Band bottom of a face-centred cubic array of quantum dots with space group Fm3̄m

A particle in the infinite continuum has H = −∇²/(4π²) + V. The cell is spanned by perpendicular vectors of length 1, with extra translations (0, 1/2, 1/2), (1/2, 0, 1/2) and (1/2, 1/2, 0). With centres in fractional coordinates, V = −0.6 in a ball of radius 0.26 centred at (0, 0, 1/2); and V = 0 elsewhere. Bound its least energy E₀.

Bounds are rounded outwards (lower ones down, upper ones up), and each term in a sum's upper bound is rounded up. Percentage widths come from the printed numbers.

The balls fill f = 4×(4π/3)×0.26³ ≈ 0.294489 of the cell. So ⟨V⟩ ≈ −0.176693, its variance is σ² ≈ 0.07480, and −0.6 ≤ E₀ ≤ −0.1766. Wave vectors are listed in the reciprocal basis, so exp(2πi G·r) is periodic for integers G = (h, j, l) that are all even or all odd, and |G|² = h² + j² + l². The ground state is periodic, and every wave but the constant has kinetic energy t = |G|² ≥ 3. Temple's bound is ⟨V⟩ − σ²/(3 − 0.6 − ⟨V⟩) ≥ −0.2058. Capping all those t at 3 lowers H to 3 + V minus 3 times the projector on the constant. So E is a lower bound if 3 + V − E is positive, with harmonic mean at least 3. At E = −0.2036 that mean is 1/(0.294489/2.6036 + 0.705511/3.2036) ≈ 3.000005.

The Fourier coefficients are V(G) = V f F S, where F = 3(sin x − x cos x)/x³ at x = 2π|G| × radius, and S is the mean of exp(−2πi G·r) over the centres. Let w sum |V(G)|² over a set of equivalent G, so that by Parseval the w total σ². Off the constant, H ≥ t − 0.6, so by the Schur complement any E below 2.4 with Σ w/(t − 0.6 − E) ≤ ⟨V⟩ − E is a lower bound. Try E = −0.197, with F and w calculated from unrounded values:

G | count | t | x | F | S | w | w/(t − 0.403) ≤
(1, 1, 1) | 8 | 3 | 2.83 | 0.397 | −1 | 0.03942 | 0.01518
(2, 0, 0) | 6 | 4 | 3.27 | 0.268 | 1 | 0.01346 | 0.00375
(2, 2, 0) | 12 | 8 | 4.62 | −0.017 | 1 | 0.000113 | 0.00002
(3, 1, 1) | 24 | 11 | 5.42 | −0.081 | −1 | 0.004872 | 0.00046
(2, 2, 2) | 8 | 12 | 5.66 | −0.086 | 1 | 0.00183 | 0.00016
(4, 0, 0) | 6 | 16 | 6.53 | −0.065 | 1 | 0.000801 | 0.00006
(3, 3, 1) | 24 | 19 | 7.12 | −0.033 | −1 | 0.000837 | 0.00005
(4, 2, 0) | 24 | 20 | 7.31 | −0.023 | 1 | 0.000387 | 0.00002

The remaining 0.0131, or 18% of σ², has t ≥ 24 and adds at most 0.00056. The total, 0.02026, is under ⟨V⟩ − E ≥ 0.02030, so E₀ ≥ −0.197, which beats −0.2036.

In real space, cut out a ball of radius 0.353 around each dot, with a free (Neumann) wall, which can only lower the energy. These don't overlap, and H ≥ 0 between them. At E = −0.2549 the radial solution sin(qr)/r has q ≈ 3.691, no node, and u′/u ≈ −1.260 at r = 0.26. The outer solution, with decay rate 3.172 and no slope at the wall, has the lower value −1.261 there. Joined, they make a positive u with Hu ≥ Eu, so E₀ ≥ −0.2549, which is no better than −0.197.

Now keep all waves below t = Λ, and write [g] for a function's matrix in them. Schur's bound subtracts ([V²] − [V]²)/(Λ − 0.6 − E) from [V]. Capping the kinetic energy at Λ replaces [V] by [1/(Λ + V − E)]⁻¹ − Λ + E, since a positive g is at least [1/g]⁻¹. Either way, E is a lower bound if t plus that matrix has no eigenvalue below E.

waves | Λ | Ritz (upper) | Schur | capped | width/(⟨V⟩ − E₀) | time
1 | 3 | −0.176 | −0.206 | −0.204 | 151% | 3 ms
15 | 8 | −0.1944 | −0.1974 | −0.1973 | 16% | 5 ms
59 | 16 | −0.1949 | −0.1961 | −0.1960 | 5.9% | 9 ms
169 | 32 | −0.19515 | −0.19556 | −0.19556 | 2.2% | 41 ms
411 | 56 | −0.19524 | −0.19542 | −0.19542 | 0.97% | 0.3 s
965 | 99 | −0.195289 | −0.195356 | −0.195356 | 0.36% | 2.3 s

So −0.195356 ≤ E₀ ≤ −0.195289. The table's percentages take ⟨V⟩ − E₀ as 0.018596. From 169 waves on, the width falls about as Λ^−1.6. The Ritz state has kinetic energy 0.020, and 36% of its weight in the balls, which fill 29%.

Second-order perturbation theory has Σw/t ≈ 0.01314 + 0.00337 + 0.00001 + 0.00044 + 0.00015 + 0.00005 + 0.00004 + 0.00002, plus at most 0.00055. Its energy, in [−0.1945, −0.1939], is provably too high.

At other strengths:

V scaled by | ⟨V⟩ | capped, one wave | E₀ from 411 waves
−1 | 0.1767 | 0.1538 | [0.16038, 0.16054]
0.25 | −0.0442 | −0.0458 | [−0.04529, −0.04527]
1 | −0.1767 | −0.2036 | [−0.19542, −0.19524]
4 | −0.7068 | −1.1868 | [−1.0513, −1.0486]